Rotational levels of ⁷Li¹³⁸Ba up to J = 80

For the ²Σ⁺ state of ⁷Li¹³⁸Ba, with electron spin ignored, let ρ = r/(3.737 Å) > 0 be the scaled bond length and z = 1 − 1/ρ. At rotational quantum number J, in cm⁻¹,

H_J = 0.1808(−d²/dρ² + J(J + 1)/ρ²) + V, V = 42020z² − 46900z³ − 104700z⁴ − 68800z⁵ + 770000z⁶.

The constant B = 0.1808 belongs to the reduced mass 6.6763 u. V was fitted to B3LYP/def2-TZVPP energies from 3.17 to 4.87 Å (rms error 1 cm⁻¹ about its unrounded minimum) and made to keep a single well outside that range; the rounded numbers define H_J.

Bound the lowest eigenvalue E(J) for J ≤ 80, and the rotational constant B₀ = 0.1808⟨1/ρ²⟩ of the J = 0 state. All claims are about this model, not about experiment.

Bounds, including the coefficients of linear ones, the range of B₀'s percentage change and any figure marked "at least", are rounded outwards (lower ones down, upper ones up). Gaps and percentages come from the printed numbers.

By Sturm's theorem V ≥ 21270z² for all z < 1. The right side is Kratzer's potential, 21270/ρ² − 42540/ρ + 21270. Its 1/ρ² term joins the centrifugal one, leaving a Coulomb problem at any J. With g = 21270/0.1808 = 117643.805 and n = ½ + √(g + (J + ½)²),

E(J) ≥ 21270·(1 − g/n²).

At J = 0, n = 343.492792 and E ≥ 61.9; at J = 80, n = 352.812440 and E ≥ 1167.5. The curve 20600(z + 0.006)² − 2, also under V and with its own g = 113938.053, gives a lower bound β on the next level when n is raised by 1.

Trial functions ρ^p exp(−bρ) have rational moments. For J = 0 take p = 477.85 and b = 476, so that (955.7 − k)⟨zᵏ⁺¹⟩ = (3.7 − 2k)⟨zᵏ⟩ + k⟨zᵏ⁻¹⟩ and ⟨z⟩ = 0.00387, ⟨z²⟩ = 0.0010543, ⟨z³⟩ = 7.79×10⁻⁶, ⟨z⁴⟩ = 3.30×10⁻⁶, ⟨z⁵⟩ = 1.78×10⁻⁸ and ⟨z⁶⟩ = 1.72×10⁻⁸. The kinetic energy is 0.1808·476²/954.7 = 42.909 and ⟨V⟩ = 44.304 − 0.365 − 0.346 − 0.001 + 0.013. The sum ε, rounded up below, is an upper bound, and with the variance σ² Temple's lower bound is ε − σ²/(β − ε).

J | Kratzer's bound | p | b | ε | σ² | β | Temple's bound
0 | 61.9 | 477.85 | 476 | 86.52 | 15.5 | 182.1 | 86.35
20 | 137.2 | 476.7 | 474 | 161.81 | 15.9 | 257.6 | 161.63
40 | 353.0 | 473.25 | 468 | 378.93 | 17.0 | 474 | 378.74
60 | 700.9 | 467.4 | 458 | 733.22 | 19.0 | 822.4 | 732.99
80 | 1167.5 | 457.1 | 442 | 1216.88 | 22.4 | 1289.3 | 1216.56

At J = 80 the gap between the bounds, relative to the rotational energy 1130, is 4.4% with Kratzer's curve (200 ms) and 0.028% with Temple's (70 ms, given β). Mixing in the powers ρ^(p−2) to ρ^(p+2) gives [1216.82133, 1216.82188], or 4.9×10⁻⁵% (5 ms, given β, p and b), and with ρ^(p−4) to ρ^(p+4) the gap is 1.8×10⁻⁷% (6 ms). Those nine functions give 86.482912 ≤ E(0) ≤ 86.482913, 161.772114 ≤ E(20) ≤ 161.772115, 378.886523 ≤ E(40) ≤ 378.886525, 733.171912 ≤ E(60) ≤ 733.171913 and 1216.821822 ≤ E(80) ≤ 1216.821824.

H_J is linear in λ = J(J + 1), so E is a minimum of linear functions and concave in λ. It lies above the chord from λ = 0 to 6480, and below the line given by the J = 0 trial function, whose ⟨1/ρ²⟩ is 952²/(955.7·954.7). For all 81 values of J at once,

86.482 + 0.174435λ ≤ E(J) ≤ 86.52 + 0.179591λ.

At J = 40 (λ = 1640) this reads 372.5554 ≤ E ≤ 381.04924. The chord loses 6.3 there, against 26 for Kratzer's curve.

B₀ is the slope at λ = 0, so it lies between the slopes of the chords on either side. The operator is just as well defined for the unphysical λ = ±¼. Thirteen functions give E ≥ 86.438014814 at λ = −¼, E ≤ 86.482912804 at 0 and E ≥ 86.527810693 at ¼, so 0.17959155 ≤ B₀ ≤ 0.17959196. Zero-point motion thus changes the rotational constant of ⁷Li¹³⁸Ba by −0.6684% to −0.6681%. Dunham's first-order estimate, with ω = 2√(0.1808·42020) and a₁ = −46900/42020 − 2, is B + 3B²(1 + a₁)/ω = 0.1796096, too high by at least 1.7×10⁻⁵.

Concavity also makes the rigid rotor E(0) + B₀λ an upper bound. Its certified excess, beside the usual centrifugal estimate (0.1808²/42020)λ², is:

J | excess | estimate
20 | [0.13924, 0.13943] | 0.13723
40 | [2.12652, 2.12721] | 2.0923
60 | [10.6160, 10.6176] | 10.421
80 | [33.4143, 33.4170] | 32.666

At J = 80 the estimate is too low by at least 0.74.

Gaps and ratios use the printed bounds unless stated. Intermediate decimals and uncertified values are each rounded from full precision.